Thermal correlation of the spin-½ XY antiferromagnet on the orthogonal-dimer chain at T = 3

The infinite orthogonal-dimer chain has sites A, B, C and D in each cell (x). With a bare letter meaning cell 0, the bonds of type 1 are the translates of A–B, A–C, B–D and C–D; those of type 2 are the translates of A–D(−1) and B–C. Each site has Pauli matrices X, Y, Z, and H is the sum of XᵢXⱼ + YᵢYⱼ over bonds of type 1 and (1/4) XᵢXⱼ + (1/4) YᵢYⱼ over bonds of type 2. Bound ⟨X₁X₂⟩, where spin 1 is on A and spin 2 is on B, in any equilibrium state at temperature T = 3 that has all of H's symmetries.

Bounds are rounded outwards (lower ones down, upper ones up), unless marked "about". Gaps come from the printed numbers.

In equilibrium no local operator a can lower the free energy, which gives the energy–entropy balance ⟨a†[H,a]⟩/T ≥ ⟨a†a⟩ ln(⟨a†a⟩/⟨aa†⟩). The right side is convex, and so at least its tangent (1 + t)⟨a†a⟩ − c⟨aa†⟩ whenever c ≥ eᵗ.

Number the nearby sites 3 = C, 4 = D(−1), 5 = D. Then [H, X₁] = −2iZ₁Y₂ − 2iZ₁Y₃ − (1/2)iZ₁Y₄ and [H, Z₁] = −2iY₁X₂ + 2iX₁Y₂ − 2iY₁X₃ + 2iX₁Y₃ − (1/2)iY₁X₄ + (1/2)iX₁Y₄, and so on. Symmetry, with complex conjugation, reduces the averages needed below to m₁ = ⟨X₁X₂⟩, m₂ = ⟨Z₁Z₂⟩, m₃ = ⟨X₂X₃⟩, m₄ = ⟨X₁X₅⟩, m₅ = ⟨X₁X₄⟩ and m₆ = ⟨X₂X₄⟩. Each inequality is scaled to whole numbers.

For a lower bound:
a = X₁X₂ + Y₁Y₂ − Z₁Z₂ has ⟨a†a⟩ = 3 + 4m₁ − 2m₂, ⟨aa†⟩ = 3 + 4m₁ − 2m₂ and ⟨a†[H,a]⟩ = −18m₁ − 10m₃ − 8m₄ − 2m₅ − 2m₆, and with t = 0, c = 1 gives −9m₁ − 5m₃ − 4m₄ − m₅ − m₆ ≥ 0.
a = X₂ − X₁ − iY₁Z₂ + iZ₁Y₂ has ⟨a†a⟩ = 4 − 8m₁ − 4m₂, ⟨aa†⟩ = 4 + 4m₂ and ⟨a†[H,a]⟩ = 8 − 30m₁ − 8m₂ + 6m₃ + 8m₄ − 2m₅ + 2m₆, and with t = 3/2, c = 9/2 gives 16 + 15m₁ + 38m₂ + 3m₃ + 4m₄ − m₅ + m₆ ≥ 0.
a = Z₂ − iX₁Y₂ + iY₁X₂ − Z₁ has ⟨a†a⟩ = 4 − 8m₁ − 4m₂, ⟨aa†⟩ = 4 + 8m₁ − 4m₂ and ⟨a†[H,a]⟩ = 16 − 46m₁ − 16m₂ + 6m₃ + 8m₄ − 2m₅ + 2m₆, and with t = 2, c = 15/2 gives 35 + 103m₁ − 35m₂ + 3m₃ + 4m₄ − m₅ + m₆ ≥ 0.
Added with weights 9, 7, 8, these make 392 + 848m₁ − 14m₂ + 24m₄ − 24m₅ + 6m₆ ≥ 0. As no m exceeds 1 in size, m₁ ≥ −115/212, about −0.542.

For an upper bound:
a = X₁X₂ + Y₁Y₂ + Z₁Z₂ has ⟨a†a⟩ = 3 − 4m₁ − 2m₂, ⟨aa†⟩ = 3 − 4m₁ − 2m₂ and ⟨a†[H,a]⟩ = −14m₁ + 6m₃ + 8m₄ − 2m₅ + 2m₆, and with t = 0, c = 1 gives −7m₁ + 3m₃ + 4m₄ − m₅ + m₆ ≥ 0.
a = X₂ + iY₁Z₂ − iZ₁Y₂ has ⟨a†a⟩ = 3 + 2m₂, ⟨aa†⟩ = 3 − 4m₁ − 2m₂ and ⟨a†[H,a]⟩ = −4 − 16m₁ − 4m₂ + 2m₃ − (3/2)m₅ + m₆, and with t = −1/8, c = 23/26 gives −407 − 2768m₁ − 1514m₂ + 208m₃ − 156m₅ + 104m₆ ≥ 0.
a = Z₂ + iX₁Y₂ − iY₁X₂ − Z₁ has ⟨a†a⟩ = 4 + 8m₁ − 4m₂, ⟨aa†⟩ = 4 − 8m₁ − 4m₂ and ⟨a†[H,a]⟩ = −16 − 50m₁ + 16m₂ − 10m₃ − 8m₄ − 2m₅ − 2m₆, and with t = −1/4, c = 11/14 gives −109 − 608m₁ + 109m₂ − 70m₃ − 56m₄ − 14m₅ − 14m₆ ≥ 0.
Added with weights 175, 1, 13, these make −1824 − 11897m₁ − 97m₂ − 177m₃ − 28m₄ − 513m₅ + 97m₆ ≥ 0. As no m exceeds 1 in size, m₁ ≤ −912/11897, about −0.077.

Imposing this for every a on k connected sites, at 12 equally spaced t up to ±1.375, with stationarity and positive density matrices on k + 1 sites, is a semidefinite program. Gaps are relative to the size of a 14-site cluster's uncertified −0.31.
k | shapes of k sites | unknown averages | m₁ ≥ | m₁ ≤ | gap | time
1 | 2 | 6 | −1.000 | 0.128 | 364% | 0.2 s
2 | 3 | 10 | −0.522 | −0.167 | 115% | 0.3 s
3 | 3 | 60 | −0.382 | −0.231 | 49% | 2 s

At k = 3, the range is [−0.707, 0.707] without the balance inequalities, [−0.707, −0.230] with only the negative t, [−0.382, −0.169] with only the positive t, and [−0.392, −0.227] with four t up to ±1.125. Leaving out stationarity gives [−0.382, −0.229]. At other temperatures, with the t spaced to suit, it is [−0.087, −0.076] at T = 12, [−0.184, −0.139] at T = 6, [−0.629, −0.357] at T = 3/2 and [−0.703, −0.482] at T = 3/4.